Ising model on the breathing kagome lattice, with J₁, J₂, J₃ and h

The infinite breathing kagome lattice has sites (0,0), (2,0), (0,2), repeated with periods (5,0) and (0,5), with metric R² = x² + xy + y². Each site has a spin σ = ±1, and H = Σ J σᵢσⱼ − Σ h σᵢ, counting each pair once, with couplings labelled by symmetry class.

class | R² | example | pairs per site
1 | 4 | (0,0) to (2,0) | 1
2 | 9 | (−3,0) to (0,0) | 1
3 | 19 | (−3,0) to (0,2) | 2

Bound the ground-state energy per site, E₀, for (J₁, J₂, J₃, h) = (3, 1, −1, 1), (2, 1, 1, 1), (−3, 1, 1, 1), (2, −1, 1, 3) and (−6, 3, −2, 1).

With spatial averages M = ⟨σ⟩ and C = ⟨σᵢσⱼ⟩, the energy per site is E = J₁C₁ + J₂C₂ + 2J₃C₃ − hM. An inequality that holds in every state of a small cluster can be averaged over all the cluster's symmetry images. That makes it a linear constraint on these moments in any configuration, periodic or not. Below, a, b, c, … are the values on a cluster's sites, in order, and brackets give the classes of their pairs. Each step adds a constraint that the last optimum violates, and minimizes E again. The steps were picked from a wider search, with the final certificate known.

For (3, 1, −1, 1), E = −M + 3C₁ + C₂ − 2C₃. Term by term, E ≥ −7 at the moments (M, C₁, C₂, C₃) = (1, −1, −1, 1).
On the pair a (0,0), b (2,0) [in class 1], L₁ = ⟨(1−a)(1−b)⟩ = 1 − 2M + C₁ ≥ 0. It was −2 at the last optimum; now linear programming gives E ≥ −6 at (0, −1, −1, 1).
On the equilateral triangle a (0,0), b (2,0), c (0,2) [all pairs in class 1], ⟨(a+b+c)²⟩ = 3 + 6C₁ ≥ 1, as the sum is odd, so L₂ = 1 + 3C₁ ≥ 0. It was −2; now E ≥ −13/3 at (1/3, −1/3, −1, 1).
On (−3,0), (0,0) [in class 2], L₃ = ⟨(1−a)(1−b)⟩ = 1 − 2M + C₂ ≥ 0. It was −2/3; now E ≥ −4 at (0, −1/3, −1, 1).
On (−3,0), (0,0), (0,2) [bc in class 1; ab in 2; ac in 3], (a+b−c)² ≥ 1 gives L₄ = 1 − C₁ + C₂ − C₃ ≥ 0. It was −2/3; now E ≥ −11/3 at (1/3, −1/3, −1/3, 1).
The certificate is E + 11/3 = (7/6)L₂ + (1/2)L₃ + (1/2)L₄ + (3/2)(1 − C₃), in which no term is negative. From above, a search of periodic cells suggests σ = −1 only where x − y ≡ 0, 7, 8 mod 15 (9-site cell). Per cell 6 of 9, 6 of 9 and 0 of 18 pairs are antiparallel, which matches the optimum, so E₀ = −11/3.
Relative to the ordering energy (a uniformly random configuration’s energy minus this one’s), 11/3, the gap went 91%, 64%, 18%, 9.1%, 0, and dropping one constraint reopens it to 64% (L₂) or 9.1% (L₄). Dropping just L₃ costs nothing. For general couplings the multipliers are (2J₁ + 2J₂ − h)/6 on L₂, h/2 on L₃, (2J₂ − h)/2 on L₄ and (h − 2J₂ − 4J₃)/2 on (1 − C₃). Varying h alone, the proof holds for 0 ≤ h ≤ 2.

For (2, 1, 1, 1), E = −M + 2C₁ + C₂ + 2C₃. With L₁ to L₄, E ≥ −11/3 at (0, −1/3, −1, −1).
On (5,0), (0,2), (2,5) [all pairs in class 3], (a+b+c)² ≥ 1 gives L₅ = 1 + 3C₃ ≥ 0. It was −2; now E ≥ −7/3 at (0, −1/3, −1, −1/3).
On (0,−3), (−3,0), (0,0) [all pairs in class 2], (a+b+c)² ≥ 1 gives L₆ = 1 + 3C₂ ≥ 0. It was −2; now E ≥ −2 at (1/3, −1/3, −1/3, −1/3).
The certificate is E + 2 = (1/2)L₁ + (1/2)L₂ + (2/3)L₅ + (1/3)L₆. Take σ = −1 only where x + y ≡ 0 mod 5 (3-site cell). Per cell 2 of 3, 2 of 3 and 4 of 6 pairs are antiparallel, which matches the optimum, so E₀ = −2.
Relative to the ordering energy, 2, the gap went 83%, 17%, 0, and dropping one constraint reopens it to 50% (L₂), 67% (L₅) or 17% (L₆). Dropping just L₁ costs nothing. As M = 1/3 − (1/2)L₁ + (1/6)L₂, any configuration within ε of E₀ has 1/3 − ε ≤ M ≤ 1/3 + (1/3)ε.

For (−3, 1, 1, 1), E = −M − 3C₁ + C₂ + 2C₃. With L₁ to L₆, E ≥ −13/3 at (1/3, 1, −1/3, −1/3).
The certificate is E + 13/3 = (1/2)L₃ + (2/3)L₅ + (1/6)L₆ + 3(1 − C₁). Take σ = −1 only where x − y ≡ 0, 2, 13 mod 15 (9-site cell). Per cell 0 of 9, 6 of 9 and 12 of 18 pairs are antiparallel, which matches the optimum, so E₀ = −13/3.
Relative to the ordering energy, 13/3, dropping one constraint reopens the gap to 15% (L₃) or 31% (L₅). Dropping just L₆ costs nothing. The simpler choice of σ = +1 everywhere has moments (1, 1, 1, 1), so the certificate's nonzero terms are L₅ = 4 and L₆ = 4, and it lies (2/3)·4 + (1/6)·4 = 10/3 above the lower bound.

For (2, −1, 1, 3), E = −3M + 2C₁ − C₂ + 2C₃. With L₁ to L₆, E ≥ −10/3 at (1/3, −1/3, 1, −1/3).
The certificate is E + 10/3 = (3/2)L₁ + (1/6)L₂ + (2/3)L₅ + (1 − C₂). Take σ = −1 only where x − y ≡ 0 mod 3 (9-site cell). Per cell 6 of 9, 0 of 9 and 12 of 18 pairs are antiparallel, which matches the optimum, so E₀ = −10/3.
Relative to the ordering energy, 10/3, dropping one constraint reopens the gap to 60% (L₁), 10% (L₂) or 40% (L₅). For general couplings the multipliers are h/2 on L₁, (2J₁ − h)/6 on L₂, 2J₃/3 on L₅ and −J₂ on (1 − C₂). Varying h alone, the proof holds for 0 ≤ h ≤ 4.

For (−6, 3, −2, 1), E = −M − 6C₁ + 3C₂ − 4C₃. With L₁ to L₆, E ≥ −8 at (1, 1, 1, 1).
The certificate is E + 8 = (1/2)L₃ + (5/2)L₄ + (7/2)(1 − C₁) + (3/2)(1 − C₃). Take σ = +1 everywhere. Per cell 0 of 3, 0 of 3 and 0 of 6 pairs are antiparallel, which matches the optimum, so E₀ = −8.
Relative to the ordering energy, 8, dropping one constraint reopens the gap to 42% (L₄). Dropping just L₃ costs nothing. For general couplings the multipliers are h/2 on L₃, (2J₂ − h)/2 on L₄, (h − 2J₁ − 2J₂)/2 on (1 − C₁) and (h − 2J₂ − 4J₃)/2 on (1 − C₃). Varying h alone, the proof holds for 0 ≤ h ≤ 6.

The searches whose results were kept took 0.3 s.